Ground-state energy of a 1:1 mixture of point ions with Z = 1 and 13 in 2 dimensions

Classical point ions of the species P and Q, with charges Z = 1 and 13, fill a plane in the proportions 1:1. The pair energy is Z_i Z_j/r. A rigid background of charge density −1 neutralizes them, so a formula unit takes the area 14. Bound E₀, the infimum of the energy per formula unit PQ over all periodic arrangements, with any cell.

Bounds are rounded outwards (lower ones down, upper ones up). Gaps and other differences come from the printed bounds.

Write 1/r = ∫ exp(−τr²) dτ/√(πτ). Each Gaussian is nonnegative and so is its transform, so it contributes at least the larger of 0 and ½[14π/τ − 170], from the mean density and ΣZ² = 170, before the background removes the first term. They cross at τ = (7/85)π. Integrating gives Onsager's smearing bound, E₀ ≥ −2 × 170 × √(7/85) ≥ −97.58.

Neutral crystals can coexist as thick slabs, and their energies add. The table gives Ewald energies per particle. It has the pure crystals and the best compounds tried (overall or for this composition), whose free parameters are tuned within a range.
formula | structure type | if unmixed | change | value, at most
P | triangular | – | – | −1.96051
Q | triangular | – | – | −91.89362
PQ | checkerboard | −46.92707 | −0.18 | −47.10807
PQ | honeycomb | −46.92707 | −0.10 | −47.03066
PQ | alternating rows (b/a = 1.3) | −46.92707 | 0.22 | −46.70334
P₂Q | centred honeycomb | −31.93821 | −0.25 | −32.18866
P₂Q | double rows (b/a = 2) | −31.93821 | −0.25 | −32.18583
P₃Q | centred kagome | −24.44379 | −0.063 | −24.50644
P₄Q | squares in squares | −19.94713 | −0.25 | −20.19258
P₆Q | triangles in triangles | −14.80810 | −0.25 | −15.06208
The lowest combination with the right composition is (1/2) Q + (1/2) P₂Q, with E ≤ −94.2298. Here P₂Q is p6mm with a = 4.162, Q at (0, 0), P at (1/3, 2/3).

More generally, replace each pair energy by a smooth h_ij(r) that is no larger. If the matrix of Fourier transforms ĥ_ij(k) is positive semidefinite, the sum of h over all pairs and self-pairs is a sum of squares over k, so keeping k = 0 alone gives E₀ ≥ [Σ n_i n_j ∫(h_ij − v_ij)/14 − Σ n_i h_ii(0)]/2, where n = 1, 1 and v_ij is the true pair energy. A semidefinite program takes h_ij as a Gaussian-smoothed pair energy plus a polynomial in r² times a Gaussian, and interval arithmetic verifies it. Its dual is the relaxed optimum, a set of neighbour shells (uncertified, and counted only above 0.02 neighbours) that no crystal need have. The table has the nearest shell of each kind of pair. Gaps are relative to the size of the upper bound.
method | P around P | Q around P | Q around Q | lower bound | gap | seconds (per Gaussian width)
Gaussians | – | – | – | −97.58 | 3.6% | –
degree 3 | 3.5 at 1.49 | 3.08 at 2.62 | 7.08 at 4.07 | −94.517 | 0.30% | 0.8
degree 7 | 1.34 at 3.31 | 3.54 at 2.53 | 5.32 at 3.93 | −94.3194 | 0.095% | 0.8
degree 15 | 2.14 at 3.50 | 3.49 at 2.52 | 5.21 at 3.92 | −94.3089 | 0.084% | 1.5
degree 25 | 2.23 at 3.52 | 3.48 at 2.52 | 5.19 at 3.92 | −94.3082 | 0.083% | 2.2
So −94.3082 ≤ E₀ ≤ −94.2298. For comparison, Q has 6 Q around Q at 3.87; P₂Q has 3 P around P at 2.40, 3 Q around P at 2.40 and 6 Q around Q at 4.16.

Do the species mix? For one species with Z = 1 at density 1, the same method proves an energy ε of at least −1.9605158 per particle. By scaling, a fully separated state, whatever its crystals, has E ≥ Σ n Z^(3/2) ε ≥ −93.8542, and the pure crystals above give E ≤ −93.8541. The combination above is lower, so mixing saves between 0.3756 and 0.4541 per formula unit.